³⁷Cl in the d3/2–f7/2 shell model with a surface delta force, spin 5/2

³⁷Cl is modelled as one proton and four neutrons outside an inert ³²S core, in the finite basis of the orbits 0d3/2 and 0f7/2 at ε = 0 and 2.9 MeV. They interact only through the surface delta force −4πA δ(Ω₁₂), with all radial integrals set to 1 and A = 0.8 MeV for pairs of isospin 0 and 0.6 MeV for isospin 1. Bound E, the lowest of the 76 levels with spin I = 5/2 and either parity.

Bounds are rounded outwards (lower ones down, upper ones up). Gaps come from the printed numbers.

Diagonal elements of the interaction V, in MeV:
d3/2–d3/2, J = 0…3: −1.20, −0.96, −0.24, −0.96
d3/2–f7/2, J = 2…5: −2.74, −0.91, −0.61, −1.16 (T = 0) and 0, −0.23, 0, −0.73 (T = 1)
f7/2–f7/2, J = 0…7: −2.40, −1.68, −0.57, −0.79, −0.28, −0.75, −0.14, −1.31
Between J = 0 pairs in d3/2, f7/2, V ≈ [−1.20, −1.70; −1.70, −2.40].

Average over all determinants of protons (d3/2)¹, neutrons (d3/2)⁴. Pair counts times means of the unrounded V, isospin 0 then 1, are 2.5·(−0.960) + 7.5·(−0.400) for d3/2–d3/2. With Σε = 0, this centroid, taken without regard to spin, is −5.40.

H is the sum over 10 pairs of V + (ε₁ + ε₂)/4, whose lowest eigenvalues, with their (J, T), are at least −2.777 (0⁺, 1), −2.018 (2⁻, 0), −1.757 (1⁺, 0) and −1.044 (3⁺, 0). So E ≥ 10·(−2.777) ≥ −27.77. By Sasaki's bound one pair state holds at most (5 − 1)/2 = 2 pairs, so filling the multiplets gives E ≥ 6·(−2.777) + 4·(−2.018) ≥ −24.74.

Minimizing ⟨H⟩ over two-body density matrices that obey necessary conditions gives a lower bound. Coupled to good angular momentum, the matrix has 24 entries, with ⟨I²⟩ = 35/4 (which fixes the spin only on average) and ⟨T²⟩ ≥ 15/4. D, Q and G require ⟨O†O⟩ ≥ 0 for O = aa, a†a† and a†a, and T1 and T2 require ⟨O†O + OO†⟩ ≥ 0 for a†a†a† and a†a†a, in blocks labelled by the rank, parity and isospin of O. Where a row's optimum clearly violates a block not yet imposed, one is named. The last row gives up isospin averaging, to fix exactly Z = 1 valence proton.
conditions | blocks, largest size | E ≥ | gap | violated eigenvalue | time
D | 16, 2 | −18.82 | 423% | G(1⁺, 0): −1.1 | 20 ms
DQ | 32, 2 | −18.82 | 423% | G(1⁺, 0): −1.1 | 30 ms
DG | 40, 2 | −8.62 | 140% | T2(3/2⁺, 1/2): −0.047 | 40 ms
DQG | 56, 2 | −8.62 | 140% | T2(3/2⁺, 1/2): −0.047 | 40 ms
+T1 | 89, 7 | −8.62 | 140% | T2(3/2⁺, 1/2): −0.047 | 90 ms
+T2 | 128, 20 | −7.82 | 118% | – | 0.2 s
+sharp Z | 142, 40 | −6.65 | 85% | – | 1 s
From above, diagonalization in the better parity sector (243 states, 50 ms) gives −3.59. So −6.65 ≤ E ≤ −3.59 MeV, with the lower bound from the +sharp Z row, whose own certificate isn't printed. Gaps to that upper bound are shares of 3.60 MeV, the depth of V's lowest eigenvalue.

In the trial state, the DQG certificate's squares make up its gap of 5.03 MeV (G 63%, D 37%). Of its 24 G blocks, these matter most. Listed, from unrounded values, are the lowest eigenvalue at the DQ optimum, the MeV lost if the block is dropped, its squares' value in the trial state, and the main transitions in its leading square.
block | eigenvalue | loss | value | transitions
(2⁻, 0) | −0.33 | 1.1 | 0.47 | 92% f7/2→d3/2, 8% d3/2→f7/2
(1⁺, 0) | −1.06 | 0.85 | 1.08 | 68% d3/2→d3/2, 32% f7/2→f7/2
(3⁺, 0) | −1.06 | 0.53 | 0.84 | 67% d3/2→d3/2, 33% f7/2→f7/2
(5⁺, 0) | −0.08 | 0.089 | 0.74 | 100% f7/2→f7/2

The orbits' occupations (uncertified), and the number of pairs in the fullest J = 0 isotriplet:
optimum | d3/2 | f7/2 | pairs
DQ | 2.85 | 2.15 | 7.42
DQG | 3.86 | 1.14 | 1.72
+T1 | 3.86 | 1.14 | 1.72
+T2 | 4.04 | 0.96 | 1.77
diagonalization | 3.81 | 1.19 | 0.83

With ⟨H⟩ ≤ −3.59 added, the last rung proves that the lowest state has, on average, 2.08 to 4.90 nucleons in d3/2 and 0.10 to 2.92 in f7/2. So d3/2 holds at least 0.10 fewer than the 5 of simple filling.